Casimir inequalities for the spin-½ Heisenberg double sawtooth chain

Each cell n ∈ ℤ has spins aₙ, bₙ and cₙ of length ½ (ħ = 1), and

H = Σₙ [aₙ·bₙ + aₙ·cₙ + bₙ·aₙ₊₁ + cₙ·aₙ₊₁ + 2 aₙ·aₙ₊₁].

Bound the ground-state energy per cell, e, in exact rationals by adding angular momenta.

Bounds and percentage ranges are rounded outwards (lower ends down, upper ends up), but a fraction's decimal after ≈ is rounded to the nearest. The gap and percentages come from the printed bounds.

Averaged over n, let x = ⟨aₙ·bₙ + aₙ·cₙ + bₙ·aₙ₊₁ + cₙ·aₙ₊₁⟩/4 and y = ⟨aₙ·aₙ₊₁⟩, so that e = 4x + 2y. A block here is two groups of spins, with one coupling inside each and one between them. The pairs in a group of total length A add up to [A(A + 1) − Σs(s + 1)]/2, and groups of lengths A ≥ B have a scalar product in [−B(A + 1), AB]. A block's lowest level, averaged over its images under the lattice's symmetries, is a linear inequality on the means, and a linear program combines these.

Single bonds give x ≥ −3/4 and y ≥ −3/4, so e ≥ −3 − 3/2 = −9/2 = −4.5.

Blocks of three spins:
- (a₁ + b₁ + a₂)² ≥ 3/4 (spin ½ or more) puts its three pairs' sum at or above (3/4 − 3×3/4)/2, so 2x + y ≥ −3/4 (the last optimum had −9/4).
Then e = 2(2x + y) ≥ −3/2 = −1.5. An optimal point is x = −1/8, y = −1/2. Such blocks of four, five or six gain nothing in x and y alone.

All two-group blocks of up to six among seven consecutive spins (ordered a₁, b₁, c₁, a₂, …), with 9 unknowns, stay at −3/2.

From above, take products of blocks in which two groups at full length are coupled to their least total spin. The projection theorem gives the moments, and a bond between blocks has their product. Periods of 1, 2 and 3 cells were searched.
- Single spins, repeated every cell: point a₁ up and b₁, c₁ down. Then x = −1/4 and y = 1/4, so e ≤ −1/2 = −0.5.
- Pairs, repeated every three cells: couple a₃ with a₄ to a singlet, so that ⟨a₃·a₄⟩ = −3/4; point b₁, c₁, b₂, c₂, b₃, c₃ up and a₂ down. Then x = (8×0 − 4×1/4)/12 = −1/12 and y = (2×0 − 3/4)/3 = −1/4, so e ≤ −5/6 ≈ −0.8333.
- Up to five spins, repeated every cell: couple b₁ + c₁ (spin 1) with a₁ to total spin ½, pointing up, so that, for example, ⟨a₁·b₁⟩ = −1/2, ⟨bᶻ₁⟩ = 1/3 and ⟨aᶻ₁⟩ = −1/6. Then x = (−2×1/2 − 2×1/18)/4 = −5/18 and y = 1/36, so e ≤ −19/18 ≈ −1.0556.

Numerically, locally translation-invariant density matrices on 11 spins certify e ≥ −1.257 (1 s for the best cluster tried), and a matrix-product state of bond dimension 32 certifies e ≤ −1.241 (1 s). The gap between the rational bounds −3/2 and −19/18 is 0.444, about 36% of |e| ≈ 1.241. By the numerical bounds, the rational lower bound's own error is 54 to 59% of that gap.

The matrix-product state has x = −0.274 and y = −0.073 (uncertified).

With coupling J on the y bonds, e = 4x + Jy. Other blocks then matter too:
- a₂·(b₁ + c₁ + b₂ + c₂) ≥ −½×(2 + 1), so x ≥ −3/8.
- a₂·(a₁ + a₃) ≥ −½×(1 + 1), so y ≥ −1/2.

J | optimal x, y | e ≥
0 to 2 | −3/8, 0 | −3/2
2 to 4 | −1/8, −1/2 | −1/2 − (1/2)J